Temple and Schur bounds for Ni₅ as a 5-site fragment of the triangular lattice

All 5 sites are Ni²⁺ (s = 1). H = Σ J Sᵢ·Sⱼ over 6 bonds (model values, cm⁻¹):
J = 20 on 1–2, 3–5, 4–5
J = −8 on 2–3, 2–4
J = −6 on 3–4
Bound E(S), the lowest energy of total spin S, and find the ground state's spin.

Bounds are rounded outwards (lower ones down, upper ones up), and the terms of Schur's sum are rounded up. Errors and differences come from the printed numbers.

With S(…) summing spins, H is H₀ = 20 S₁·S₂ − 6 S₃·S₄ + 20 S(3,4)·S₅ plus V = −8 S₂·S₃ − 8 S₂·S₄. If S(1,2), S(3,4) and S(3,4,5) have spins a, b and c, H₀ has Kambe's levels ε = 10 a(a+1) − 13 b(b+1) + 10 c(c+1) − 48. Piece by piece,
  −8 S₂·S₃ ≥ −8×1×1 = −8
  −8 S₂·S₄ ≥ −8×1×1 = −8
So V ≥ −8 − 8 = −16.

By Weyl, a sector's nth level is at least its nth ε − 16; ρ is this bound for n = 2. Its first Kambe state has ⟨H⟩ = η ≥ E, where each bond of V adds J × projection factors × the dot product of the groups it joins. V's squared elements w to other states follow from 6j symbols, and only nonzero ones are listed. Temple gives E ≥ η − Σw/(ρ − η) if η < ρ. The Schur complement gives E ≥ L if L < ρ and Σ w/(ε − 16 − L) ≤ η − L.

S = 1, 15 multiplets: (a, b, c) = (0, 2, 1) at ε = −106, (1, 2, 1) at −86, (0, 1, 1) at −54, (1, 1, 0) at −54, …
  η = −106 + 0 + 0 = −106, and ρ = −102.
  To (1, 2, 1) at −86: w = (−8 − 8)²×3/4 = 192
  To (1, 2, 2) at −46: w = (−8 − 8)²×1/4 = 64
  Temple: E ≥ −106 − 256/4 ≥ −170.00, worse than Weyl's −122.
  Schur: L = −118.66 works, as 192/16.66 + 64/56.66 ≤ 11.525 + 1.13 = 12.655 ≤ 12.66.

S = 2, 15 multiplets: (a, b, c) = (1, 2, 1) at ε = −86, (0, 2, 2) at −66, (1, 2, 2) at −46, (2, 2, 1) at −46, …
  η = −86 − 8×(1/2)×(3/4) − 8×(1/2)×(3/4) = −92, and ρ = −82.
  To (0, 2, 2) at −66: w = (−8 − 8)²×3/20 = 38.4
  To (1, 2, 2) at −46: w = (−8 − 8)²×27/320 = 21.6
  To (2, 2, 1) at −46: w = (−8 − 8)²×27/64 = 108
  To (2, 2, 2) at −6: w = (−8 − 8)²×21/320 = 16.8
  Temple: E ≥ −92 − 184.8/10 ≥ −110.48, worse than Weyl's −102.
  Schur: L = −98.18 works, as 38.4/16.18 + 21.6/36.18 + 108/36.18 + 16.8/76.18 ≤ 2.374 + 0.598 + 2.986 + 0.221 = 6.179 ≤ 6.18.

S = 0, 6 multiplets: (a, b, c) = (1, 2, 1) at ε = −86, (0, 1, 0) at −74, (1, 1, 1) at −34, (1, 0, 1) at −8, …
  η = −86 − 8×(1/2)×(3/4)×(−2) − 8×(1/2)×(3/4)×(−2) = −74, and ρ = −90.
  To (2, 2, 2) at −6: w = (−8 − 8)²×3/16 = 48
  Temple fails, as η ≥ ρ.
  Schur: L = −90.01 works, as 48/68.01 ≤ 0.706 ≤ 16.01. Only L < ρ stops L from rising, although V doesn't couple the first state to the second.

Diagonalization certifies −113.1787 ≤ E(1) ≤ −113.1786. Errors from that upper end, relative to η − E ≈ −106 + 113.1786 = 7.1786, with Schur and Ritz keeping the lowest Kambe states exactly:
  Weyl: ≥ −122 (123%)
  Temple: ≥ −170.00 (792%)
  1 state: ≥ −118.66 (76%), ≤ −106 (100%)
  2 to 4 states: ≥ −113.73 (7.7%), ≤ −111.99 (17%)
  6 to 9 states: ≥ −113.210 (0.44%), ≤ −113.091 (1.2%)
  14 states: ≥ −113.1793 (<0.01%), ≤ −113.1759 (0.038%)
Second-order perturbation theory, −106 − 192/20 − 64/60 ≈ −116.67, is too low by 49% of η − E.

For other spins Weyl gives E(3) ≥ −62 from (1, 2, 2), E(4) ≥ −22 from (2, 2, 2), E(5) ≥ 38 from (2, 2, 3). So S = 1 is lowest, by between −98.18 + 113.1786 = 14.9986 and −92 + 113.1787 = 21.1787 cm⁻¹.